Delsarte–Yudin and Cohn–Woo three-point bounds for 33 particles on the sphere S⁵ with the image-screened repulsion 1/r − 1/√(r² + 1.44)

N = 33 classical particles lie on the unit sphere in ℝ⁶, and r is the chord between two. The energy E sums 1/r − 1/√(r² + 1.44) over all 528 pairs, and E₀ is its minimum.

Bounds are rounded outwards (lower ones down, upper ones up). The percentages that pairs and triples leave or close come from the printed bounds, and shares of the slack are rounded so that they add up.

Write 1/r − 1/√(r² + 1.44) as f(t), with t = x·y = 1 − r²/2. The zonal polynomials of S⁵ are P₁ = t, P₂ = (6t² − 1)/5, P₃ = (8t³ − 3t)/5, P₄ = (80t⁴ − 48t² + 3)/35, P₅ = (24t⁵ − 20t³ + 3t)/7, … By the addition theorem, each structure factor S_k = 1 + (2/33) Σ_pairs P_k(t) is a sum of squares. For h = Σ c_k P_k,
E = 544.5 c₀ − 16.5 h(1) + Σ_pairs (f − h) + 16.5 Σ_(k≥1) c_k S_k,
so E₀ ≥ 544.5 c₀ − 16.5 h(1) if h ≤ f and c₁, c₂, … ≥ 0.

Where should h touch f? The uniform moments are ⟨t^j⟩ = 0, 1/6, 0, 1/16, 0, … If S₁ to S_m vanished, a particle's 32 partners would have Σ t^j = 33⟨t^j⟩ − 1 = −1, 9/2, −1, 17/16, −1, … up to j = m. Rule m, the Gauss or Radau quadrature for these sums, puts w partners at each root t of a polynomial. As f's derivatives are nonnegative, its Hermite interpolant there is an h ≤ f. Each has c_k ≥ 0, and proves E₀ ≥ 16.5 Σ w f. The last column is the rule's own 1 + Σ w P_(m+1)(t), which no real configuration can make negative. All entries are calculated from the unrounded t and w.
m | polynomial | t (w) | f(t) | lower bound | S_(m+1)
1 | 32t + 1 | −1/32 (32) | 0.1620 | 85.5 | −5.4
2 | (t + 1)(62t − 7) | −1 (4.14), 0.113 (27.86) | 0.07125, 0.1930 | 93.56 | −5.0
3 | 52t² + 10t − 7 | −0.475 (13.26), 0.283 (18.74) | 0.1049, 0.2453 | 98.783 | −0.60
4 | (t + 1)(56t² + 6t − 7) | −1 (0.51), −0.411 (14.07), 0.304 (17.42) | 0.07125, 0.1109, 0.2534 | 99.161 | 1.3
At m = 5, 16t³ + 40t² + 4t − 5 has a root outside (−1, 1). Rule 4 has S₆ = 3.0, S₇ = −0.16, S₈ = 0.68, S₉ = 0.80, S₁₀ = 1.7. Imposing S_k ≥ 0 up to k = 18 gives 99.167.

For an explicit h of degree 4, round the nodes to −1, −0.4, −0.4, 0.3, 0.3 (doubled where h is tangent). Calculated unrounded and shown to 6 decimals, f's divided differences are
order 0: 0.071254, 0.111971, 0.111971, 0.251763, 0.251763
order 1: 0.067863, 0.098895, 0.199703, 0.394741
order 2: 0.05172, 0.144011, 0.278626
order 3: 0.070993, 0.192307
order 4: 0.093319
h = 0.071254 + 0.067863(t + 1) + 0.05172(t + 1)(t + 0.4) + 0.070993(t + 1)(t + 0.4)² + 0.093319(t + 1)(t + 0.4)²(t − 0.3)
= 0.166684 + 0.19648t + 0.218701t² + 0.210971t³ + 0.093319t⁴
= 0.208967 + 0.275594 P₁ + 0.22891 P₂ + 0.131857 P₃ + 0.040827 P₄.
Here f − h = (t + 1)(t + 0.4)²(t − 0.3)² f⁽⁵⁾(ξ)/120 ≥ 0, h(1) = 0.886155 and E₀ ≥ 99.16.

Could real particles follow rule 4? Call its shells A, B, C. The polynomials ℓ_a = Σ ℓ_ak P_k that are 1 on shell a and 0 on the others are 0.0543 + 0.1395 P₁ + 1.0853 P₂, 0.3262 − 1.6527 P₁ − 1.9788 P₂, 0.6196 + 1.5131 P₁ + 0.8936 P₂. Sums of their products would be uniform averages, so a pair in shell c, at t, would carry 33 Σ ℓ_ak ℓ_bk P_k(t)/n_k − ℓ_a(1)δ_bc − ℓ_b(1)δ_ac triangles with the other sides a and b, where n_k = 1, 6, 20 counts harmonics. The table uses the unrounded t and ℓ, and takes each triangle on one of its sides.
ab on c | Gram determinant | count
AA on A | −4 | −0.625
AB on A | −1.991 | 1.614
AC on A | −0.484 | −1.478
BB on A | −0.676 | −5.051
BC on A | −0.011 | 17.505
CC on A | −0.37 | 1.393
BB on B | 0.354 | 3.963
BC on B | 0.672 | 9.289
CC on B | 0.57 | 7.494
CC on C | 0.779 | 10.327
The count is negative for AA on A, AC on A and BB on A. The count is positive, although a negative determinant forbids the triangle, for AB on A, BC on A and CC on A.

For three distinct particles x, y, z let u = x·y, v = x·z, p = y·z − uv and q = (1 − u²)(1 − v²). The zonal polynomials of the azimuths about x become Q₀ = 1, Q₁ = p, Q₂ = (5p² − q)/4, Q₃ = (7p³ − 3pq)/4, Q₄ = (21p⁴ − 14p²q + q²)/8, Q₅ = (33p⁵ − 30p³q + 5pq²)/8, … Averaged over triples, M_k[i, j] = 31⟨u^i v^j Q_k⟩ + ⟨u^(i+j) (1 − u²)^k⟩ is positive semidefinite, by the same addition theorem, and the Gram determinant requires q ≥ p². A semidefinite program adds this up to total degree D, and interval arithmetic verifies its bound.
D | moments | nearest shells t (w) with w > 0.06, uncertified | lower bound | seconds
8 | 40 | −1 (0.1), −0.86 (0.9), −0.39 (13.8), 0.3 (17.1), 0.48 (0.2) | 99.216 | 0.6
10 | 66 | …, −0.82 (0.9), −0.41 (11.8), −0.21 (2.3), 0.31 (16.8), 0.58 (0.1) | 99.265 | 1.1
12 | 101 | …, −0.8 (0.3), −0.57 (4.2), −0.33 (10.3), 0.15 (1.4), 0.32 (15.6) | 99.286 | 4.3
14 | 146 | …, −0.61 (2.6), −0.38 (10.4), −0.15 (1.6), 0.19 (2.8), 0.33 (14.1) | 99.302 | 14
16 | 203 | …, −0.44 (4.3), −0.32 (7.7), 0.09 (0.8), 0.27 (7), 0.34 (9.4) | 99.306 | 40

The best of 1000 numerical descents has, numerically, 3 kinds of site (20 + 12 + 1). Its pairs lie at t = −0.880 (×10), −0.513 (×6), −0.498 (×120), −0.493 (×12), −0.253 (×90), 0.092 (×30), 0.245 (×20), 0.256 (×120), 0.373 (×90), 0.395 (×30), where f = 0.07720, 0.1016, 0.1029, 0.1034, 0.1283, 0.1879, 0.2317, 0.2354, 0.2840, 0.2946 (at the unrounded t). Its verified energy gives 99.306 ≤ E₀ ≤ 99.434. Random positions average 118.42, so the correlation energy (the amount that the upper bound saves) is 18.99. Pairs alone leave 1.4% of the correlation energy. Triples close 18.4% of that at D = 8, 36.7% at D = 10, 44.6% at D = 12, 50.6% at D = 14 and 52.1% at D = 16, leaving 0.67%.

At D = 10 the gain over pairs (uncertified) falls to 84% without M₀, 16% without M₁, 42% without M₂ and 26% without M₃. It stays above 95% without any one of q ≥ p², M₄ and M₅. At D = 16, S₁ to S₈ are 0, 0.00057, 0, 0.047, 1.5, 2.3, 0.43, 0.58 in the relaxed optimum (where 0 means under 10⁻⁴) and 4.0×10⁻⁶, 0.0062, 0.0015, 0.050, 1.7, 2.0, 0.54, 0.58 in the trial. On the trial, the certificate's slack comes from M₃ (29%), penalized triangles (27%), M₂ (15%), M₁ (15%), M₄ (10%) and smaller terms (4%). No pair's slack can exceed the gap, so interval bounds on it show that a ground state has every r ≥ 0.36.